The three lowest ³Pᵉ levels of Be²⁺, with all forces screened at κ = 0.02

Two electrons move in continuous space around a fixed nucleus of charge 4. In atomic units,
H = p₁²/2 + p₂²/2 − 4exp(−0.02r₁)/r₁ − 4exp(−0.02r₂)/r₂ + exp(−0.02r₁₂)/r₁₂.
The ³Pᵉ sector has L = 1, even parity and antisymmetry in the positions of 1 and 2. It has no s orbitals, so its continuum starts at E∞, the screened 2p energy of Be³⁺. Enclose its lowest levels E₁ ≤ E₂ ≤ E₃, relative to the binding energies Bₖ = E∞ − Eₖ, taking the bound on E₄ from a homotopy.

Bounds and the final ranges are rounded outwards (lower ends down, upper ends up), but Ritz values along the path to the nearest. Gaps, shortfalls and margins come from the printed numbers, unless stated otherwise.

The start. Dropping exp(−0.02r₁₂)/r₁₂ leaves H(0), two electrons in −4exp(−0.02r)/r. Counting nodes in interval arithmetic gives −1.920990231 ≤ E∞ ≤ −1.920990230. Every other orbital with l ≥ 1 lies above −0.82, and twice that exceeds E∞, so below E∞ one electron stays in 2p. Screening raises a level by between 0 and 0.08:
orbital | Coulomb | screened ≥ | Coulomb + 0.08
2p | −2.0000 | −1.9210 | −1.9200
3p | −0.8889 | −0.8114 | −0.8089
4p | −0.5000 | −0.4245 | −0.4200
5p | −0.3200 | −0.2469 | −0.2400
6p | −0.2222 | −0.1520 | −0.1422
7p | −0.1633 | −0.0962 | −0.0833
8p | −0.1250 | −0.0614 | −0.0450
9p | −0.0988 | −0.0389 | −0.0188
Adding E∞, the lowest ³Pᵉ levels of H(0) are at least −3.8420 (2p²), −2.7324 (2p3p), −2.3455 (2p4p), −2.1679 (2p5p), −2.0730 (2p6p), −2.0172 (2p7p), −1.9824 (2p8p) and −1.9599 (2p9p).

The homotopy. H(t) = H(0) + t exp(−0.02r₁₂)/r₁₂ increases with t, so a lower bound on a level holds for all later t. Each step picks a t at which level j is still under the known bound ρ on level j + 1, and bounds level j by Temple's inequality, Eⱼ ≥ ⟨H⟩ − σ²/(ρ − ⟨H⟩), for a function of 105 terms with variance σ². It starts from H(0)'s level 7, and rounds each bound down:
t | known | ⟨H(t)⟩ | σ² | new
0.655 | E₇ ≥ −1.9824 | −1.98311 | 5.00e-7 | E₆ ≥ −1.9839
1 | E₆ ≥ −1.9839 | −2.00003 | 9.61e-7 | E₅ ≥ −2.0001
1 | E₅ ≥ −2.0001 | −2.05264 | 1.76e-4 | E₄ ≥ −2.056
So the index falls from 7 to 4, and that level's Ritz value at t = 1 is −2.0560.

The lowest Ritz values along the path, in the homotopy's space of 105 terms:
t | E₁ | E₂ | E₃ | E₄ | E₅
0 | −3.8420 | −2.7323 | −2.3454 | −2.1678 | −2.0729
0.25 | −3.6853 | −2.6432 | −2.2958 | −2.1371 | −2.0527
0.5 | −3.5336 | −2.5587 | −2.2488 | −2.1082 | −2.0337
0.75 | −3.3866 | −2.4789 | −2.2046 | −2.0811 | −2.0162
1 | −3.2445 | −2.4040 | −2.1632 | −2.0560 | −2.0000

Temple and Lehmann. Take the bound on E₄ as ρ = −2.056. No level lies between E₃ and ρ, so (H − E₃)(H + 2.056) ≥ 0. Any ψ with ⟨H⟩ < −2.056 and variance σ² then gives E₃ ≥ ⟨H⟩ − σ²/(−2.056 − ⟨H⟩). Temple's bound uses the third Rayleigh–Ritz function, and Lehmann's the function that maximizes the right-hand side, among
ψ = AP(Ω) exp(−2r₁ − 0.98r₂) + AP(Ω − 2) exp(−3r₁ − 3r₂) − (1 ↔ 2),
where wⱼ = xⱼ + iyⱼ, A = w₁z₂ − z₁w₂, and each P(n) is any polynomial of degree n in r₁, r₂, r₁₂ (absent for n < 0). The table gives the Ritz upper bound, that function's variance, the two lower bounds, and the gap from Lehmann to Ritz.
Ω | terms | Ritz | σ² | Temple | Lehmann | gap/B₃ | seconds
1 | 4 | −1.16 | 1.45 | – | – | – | 0.03
2 | 11 | −2.1274 | 0.0585 | −2.95 | −2.41 | 1.2 | 0.06
3 | 23 | −2.1609 | 0.00477 | −2.207 | −2.1693 | 0.035 | 0.1
4 | 42 | −2.16305 | 5.60e-4 | −2.1683 | −2.16369 | 0.0026 | 0.2
5 | 69 | −2.163191 | 2.19e-5 | −2.16340 | −2.163231 | 1.7e-4 | 0.6
6 | 106 | −2.1631955 | 1.49e-6 | −2.163210 | −2.1631990 | 1.4e-5 | 1
7 | 154 | −2.16319567 | 8.16e-8 | −2.16319644 | −2.16319606 | 1.6e-6 | 2
Up to Ω = 1 the Ritz value exceeds −2.056, so no lower bound is given. At Ω = 3, by the unrounded values, Lehmann gives up about 0.0016 in ⟨H⟩ to cut σ² from 0.00477 to 0.00102. Interval arithmetic certifies −2.16319606 ≤ E₃ ≤ −2.16319567, and the upper bound gives the scale B₃ ≈ 0.2422.

A certificate of 10 terms:
ψ = (1 − 0.908r₂ + 0.0818r₁₂ + 0.24r₂² − 0.0756r₂r₁₂ − 0.0475r₂³ + 0.0119r₂²r₁₂ + 0.00643r₂⁴) A exp(−2r₁ − 0.98r₂) + (−0.202r₁r₂ + 0.518r₂r₁₂) A exp(−3r₁ − 3r₂) − (1 ↔ 2)
has ⟨H⟩ ≈ −2.16258 and σ² ≈ 6.92e-4. Subtracting 6.92e-4/0.10658 gives E₃ ≥ −2.1691, which is 0.024 B₃ short of the upper bound. Refitting without each term in turn, with unrounded coefficients, multiplies the shortfall by 12, 9.6, 1.8, 3.2, 2.3, 2.1, 2.2, 3.8, 1.1, 1.6.

Where the slack in E₃ is. By quadrature, each range of the larger distance holds these shares of the Ritz function's probability and variance:
max(r₁, r₂) | probability at Ω = 6 | σ² at Ω = 3 | σ² at Ω = 6
below 0.5 | < 0.1% | 33.0% | 38.8%
0.5 to 2 | 4.3% | 36.8% | 31.4%
2 to 7 | 35.4% | 23.4% | 20.3%
7 to 20 | 60.3% | 6.8% | 9.4%
above 20 | < 0.1% | < 0.1% | 0.1%

Level 2. The lower bound on E₃, rounded down, now serves as ρ = −2.164, with
ψ = AP(Ω) exp(−2r₁ − 1.3r₂) + AP(Ω − 2) exp(−3r₁ − 3r₂) − (1 ↔ 2).
Ω | terms | Ritz | σ² | Temple | Lehmann | gap/B₂ | seconds
1 | 4 | −2.36 | 0.0597 | −2.67 | −2.62 | 0.54 | 0.05
2 | 11 | −2.4026 | 0.00407 | −2.420 | −2.4091 | 0.013 | 0.1
3 | 23 | −2.40390 | 4.18e-4 | −2.4057 | −2.40459 | 0.0014 | 0.3
4 | 42 | −2.403973 | 2.78e-5 | −2.40409 | −2.404058 | 1.8e-4 | 0.4
5 | 69 | −2.4039752 | 3.37e-6 | −2.403990 | −2.4039848 | 2.0e-5 | 0.9
6 | 106 | −2.40397533 | 3.21e-7 | −2.4039767 | −2.40397633 | 2.1e-6 | 2
So −2.40397633 ≤ E₂ ≤ −2.40397533, and the upper bound gives the scale B₂ ≈ 0.4830.

A certificate of 9 terms:
ψ = (1 − 0.082r₁ + 0.38r₁₂ − 0.28r₂² − 0.28r₂r₁₂ + 0.031r₂²r₁₂ − 0.0053r₂⁴) A exp(−2r₁ − 1.3r₂) + (0.74 + 2.1r₂) A exp(−3r₁ − 3r₂) − (1 ↔ 2)
has ⟨H⟩ ≈ −2.40353 and σ² ≈ 0.00111. Subtracting 0.00111/0.23953 gives E₂ ≥ −2.4082, which is 0.0087 B₂ short of the upper bound. Refitted without each term in turn, the shortfall grows by factors of 9.0, 1.7, 6.1, 5.7, 3.5, 1.6, 1.4, 3.3, 2.3.

What mattered for E₂. With the space at Ω = 5 restricted in one way at a time, the unrounded bounds lie this far from the unrounded Ritz value at Ω = 6, in units of B₂:
restriction | terms | Ritz above | Lehmann below
full space | 69 | 2.6e-7 | 2.0e-5
without exp(−3r₁ − 3r₂) | 56 | 2.9e-6 | 1.5e-4
no r₁₂ in P | 27 | 0.0048 | 0.024
even powers of r₁₂ in P | 42 | 3.3e-4 | 0.012
P linear in r₁₂ | 46 | 3.1e-5 | 0.0013
P quadratic in r₁₂ | 58 | 9.4e-7 | 7.8e-5

Level 1. The lower bound on E₂, rounded down, now serves as ρ = −2.404, with
ψ = AP(Ω) exp(−2r₁ − 2r₂) + AP(Ω − 2) exp(−4.4r₁ − 4.4r₂) − (1 ↔ 2).
Ω | terms | Ritz | σ² | Temple | Lehmann | gap/B₁ | seconds
0 | 1 | −3.205 | 0.103 | −3.34 | −3.34 | 0.10 | 0.02
1 | 3 | −3.2418 | 0.0119 | −3.257 | −3.2500 | 0.0062 | 0.04
2 | 8 | −3.244436 | 6.60e-4 | −3.24523 | −3.24501 | 4.3e-4 | 0.1
3 | 16 | −3.244486 | 1.02e-4 | −3.24461 | −3.244573 | 6.6e-5 | 0.3
5 | 47 | −3.24449347 | 3.26e-6 | −3.2444974 | −3.2444958 | 1.8e-6 | 0.6
So −3.2444958 ≤ E₁ ≤ −3.24449347, and the upper bound gives the scale B₁ ≈ 1.324.

A certificate of 8 terms:
ψ = (1 + 0.18r₁₂ + 0.14r₂² − 0.077r₁r₂ + 0.13r₂r₁₂ − 0.054r₁₂² − 0.03r₂²r₁₂ + 0.0063r₁₂³) A exp(−2r₁ − 2r₂) − (1 ↔ 2)
has ⟨H⟩ ≈ −3.243833 and σ² ≈ 8.01e-4. Subtracting 8.01e-4/0.839833 gives E₁ ≥ −3.24479, which is 2.2e-4 B₁ short of the upper bound. Refitted without each term in turn, the shortfall grows by factors of 360, 14, 16, 6.7, 4.1, 4.1, 2.0, 1.9.

Uncertified moments of three trial functions for E₁, where a cusp is the mean logarithmic slope of ψ/A at contact:
function | Ritz, Ω = 2 | Lehmann, Ω = 2 | Ritz, Ω = 5
⟨r₁⟩ = ⟨r₂⟩ | 1.379 | 1.375 | 1.380
⟨r₁₂⟩ | 2.038 | 2.029 | 2.039
⟨1/r₁₂⟩ | 0.5787 | 0.5807 | 0.5786
cusp in r₁ (Kato's value: −2) | −2.010 | −2.009 | −1.993
cusp in r₁₂ (Kato's value: 0.25) | 0.199 | 0.216 | 0.247

What the starting level buys:
start at t = 0 | steps in t | E₄ ≥ | margin over E₃'s upper bound, in B₃
E₄ ≥ −2.1679 | none | −2.1679 | too low
E₅ ≥ −2.073 | 0.815 | −2.0755 | 0.36
E₆ ≥ −2.0172 | 0.72, 1 | −2.0561 | 0.44
E₇ ≥ −1.9824 | 0.655, 1, 1 | −2.056 | 0.44
E₈ ≥ −1.9599 | 0.605, 1, 1, 1 | −2.056 | 0.44

What follows. One unit of energy is about 27.211 eV, and the approximate values come from the lower ends. The last 2 columns show how far each lower bound falls short of the best upper one, divided by that level's scale.
k | Bₖ | ≈ Bₖ in eV | H(0) | Lehmann
1 | 1.32350323 to 1.32350557 | 36.0 | 0.45 | 1.8e-6
2 | 0.48298509 to 0.48298610 | 13.1 | 0.68 | 2.1e-6
3 | 0.24220543 to 0.24220583 | 6.59 | 0.75 | 1.6e-6
The fourth ³Pᵉ level is bound by at most 0.14.